Error bounds on the inverse-distance sum at H in PH₃⁺

PH₃⁺ has three equal bonds from P, spaced evenly about the z axis at the polar angle ∠HPz, one of them in the yz plane. It has P–H = 1.41 Å and ∠HPz = 75°. Ĥ is the Coulomb Hamiltonian of 7 electrons (10 more are frozen) in 7 orbitals: 4a₁² 2e⁴ 5a₁¹ of Hartree–Fock (ROHF) in cc-pVDZ, and the 3 virtual combinations closest to the STO-3G space. Its rounded integrals define a finite-basis problem, not the continuum one. Energies are in mEh, with totals counted from E(ROHF) = −342.152 Eh. The spin-averaged Fock levels are 4a₁ −1150 (65% on P), 2e −846 (54% on H), 5a₁ −473 (95% on P), 6a₁ 82 (60% on H) and 3e 173 (54% on P). Percentages are uncertified weights of orbitals on sets of like atoms and, below, of vectors in excitations i → a of the ROHF determinant (only the largest are listed).

ψ is the lowest of 404 ²A′ states (in Cs), and A is the inverse-distance sum at H, Σ1/r over the active electrons, with r measured from the H nucleus, averaged over the 3 such atoms (in a₀⁻¹). Operators are projected on these states. Atomic orbitals are the valence STO-3G functions, projected on the active orbitals and Löwdin-orthogonalized. Enclose ⟨A⟩ in ψ from the means E, a and standard deviations σ, Δ of Ĥ, A in trial states φ: configuration interaction with at most a given number of unpaired electrons, the seniority. A sharp floor under the second level may be used. Bounds are rounded outwards. Widths are taken from the printed bounds; other table entries, intermediate steps and diagnostics use unrounded values.

As an exception, ratios quoted in the text come from the printed numbers. Bounds on sin θ are rounded up, and the worst-case cos θ down.

The one-electron matrix of A has the rounded eigenvalues 0.303, 0.372 (×2), 0.385, 0.571 (×2), 0.581. Filling the unrounded ones from either end with 4 up spins and 3 down spins gives A₋ = 2.47 ≤ A ≤ A₊ = 3.84. Shell by shell, ROHF gives 2×0.4273 (4a₁) + 4×0.4712 (2e) + 0.3196 (5a₁) ≈ 3.059. The determinant's Δ² = 4×0.0999² (2e → 3e) + 2×0.0824² (4a₁ → 6a₁) + 0.0443² (4a₁ → 5a₁) + 0.0360² (5a₁ → 6a₁) ≈ 0.238², and its σ² = 247² is 31% 2e² → 3e², 23% 4a₁ 2e → 6a₁ 3e and 11% 2e² → 6a₁ 3e. The second ²A′ level (93% 2e → 5a₁), rounded down, is β = 202. A verified Cholesky factorization of Ĥ − β plus a rank-one term proves that only ψ lies below it (this step needs the whole matrix, and is not timed below).

Write ψ = φ cos θ + χ sin θ, with χ ⊥ φ. Any admixture of levels above β adds to the spread of φ's energy, so (Temple, Eckart) tan θ ≤ σ/(β − E), which for seniority 1 is 198.3/(202 + 19.5): at worst, sin θ = 0.668 and cos θ = 0.7441. If B ⪰ 0 has mean b in φ, Cauchy–Schwarz gives ⟨B⟩ ≥ ⟨ψ|B|φ⟩²/b ≥ (b cos θ − Δ sin θ)²/b for a positive bracket (Weinhold). Here a = 3.059 and Δ = 0.2266. For B = A − 2.47 the bracket is 0.589×0.7441 − 0.2266×0.668 = 0.287, so ⟨A⟩ ≥ 2.47 + 0.287²/0.589 ≈ 2.6. For B = 3.84 − A the bracket is 0.781×0.7441 − 0.2266×0.668 = 0.430, so ⟨A⟩ ≤ 3.84 − 0.430²/0.781 ≈ 3.61.

The same steps for each trial state, with the milliseconds taken to find it, give:
φ | dimension | ms | E | σ | a | Δ | sin θ ≤ | lower | upper
ROHF | 1 | <0.1 | 0.0 | 247 | 3.059 | 0.238 | 0.775 | 2.52 | 3.72
seniority 1 | 100 | 1 | −19.5 | 198 | 3.059 | 0.227 | 0.668 | 2.61 | 3.61
seniority 3 | 280 | 7 | −27.7 | 171 | 3.060 | 0.223 | 0.598 | 2.66 | 3.53
seniority 5 | 390 | 11 | −46.2 | 15.9 | 3.063 | 0.208 | 0.0642 | 3.033 | 3.093

Every interval contains the ROHF value, 3.0589, so the direction of the correlation shift is not decided. The width at seniority 5 is 17 times 0.00359, the distance from ROHF's 3.05887 to the uncertified true 3.06246.

Diagonalization (uncertified) gives E₀ = −46.30 and ⟨A⟩ = 3.0625, and locates the slack. For some of the trial states, the table compares the bound on sin θ that an exact E₀ would allow with the true value, and then shows what the error χ is made of and how much it changes ⟨A⟩:
φ | E − E₀ | Eckart's √((E − E₀)/(β − E₀)) | true sin θ | χ | unsigned cosine of χ and (A − a)φ | linear term, sin 2θ ⟨χ, Aφ⟩ | ⟨A⟩ − a
seniority 1 | 27 | 0.33 | 0.14 | 87% doubles | 0.033 | 0.0021 | 0.0031
seniority 3 | 19 | 0.28 | 0.11 | 96% doubles | 0.033 | 0.0016 | 0.0022
seniority 5 | 0.11 | 0.022 | 0.0071 | 96% triples | 0.095 | −0.00028 | −0.00028

At seniority 3, the bound on sin θ is 5.4 times the truth: it allows for an error only 248 above E₀, while the root-mean-square excitation is 1540. For seniority 3, (A − a)φ is 98% singles and χ mainly doubles, and taking the two as parallel overstates the linear term 30-fold.

With seniority 5's sin θ ≤ 0.0642, other observables are bounded too:
observable | range | ROHF | a | Δ | lower | upper
number of promoted electrons, the total occupation of the orbitals that ROHF leaves empty | [0, 6] | 0 | 0.07 | 0.362 | 0.02 | 0.14
valence population of H, the number of electrons in its atomic orbital, averaged over the 3 such atoms | [0, 2] | 0.964 | 0.968 | 0.351 | 0.919 | 1.017

Varying P–H, with new orbitals, seniority 5 gives:
P–H | β − E | σ | sin θ ≤ | range | a | Δ | lower | upper
1.20 Å | 296 | 14.2 | 0.0481 | [2.79, 4.2] | 3.474 | 0.220 | 3.451 | 3.497
1.41 Å | 248 | 15.9 | 0.0642 | [2.47, 3.84] | 3.063 | 0.208 | 3.033 | 3.093
1.60 Å | 200 | 18.1 | 0.0900 | [2.22, 3.59] | 2.762 | 0.201 | 2.722 | 2.805
1.90 Å | 125 | 21.3 | 0.169 | [1.91, 3.29] | 2.40 | 0.190 | 2.32 | 2.50
2.30 Å | 51 | 21.8 | 0.396 | [1.59, 3.01] | 2.10 | 0.180 | 1.90 | 2.37

So ⟨A⟩ falls at each step up to 1.90 Å.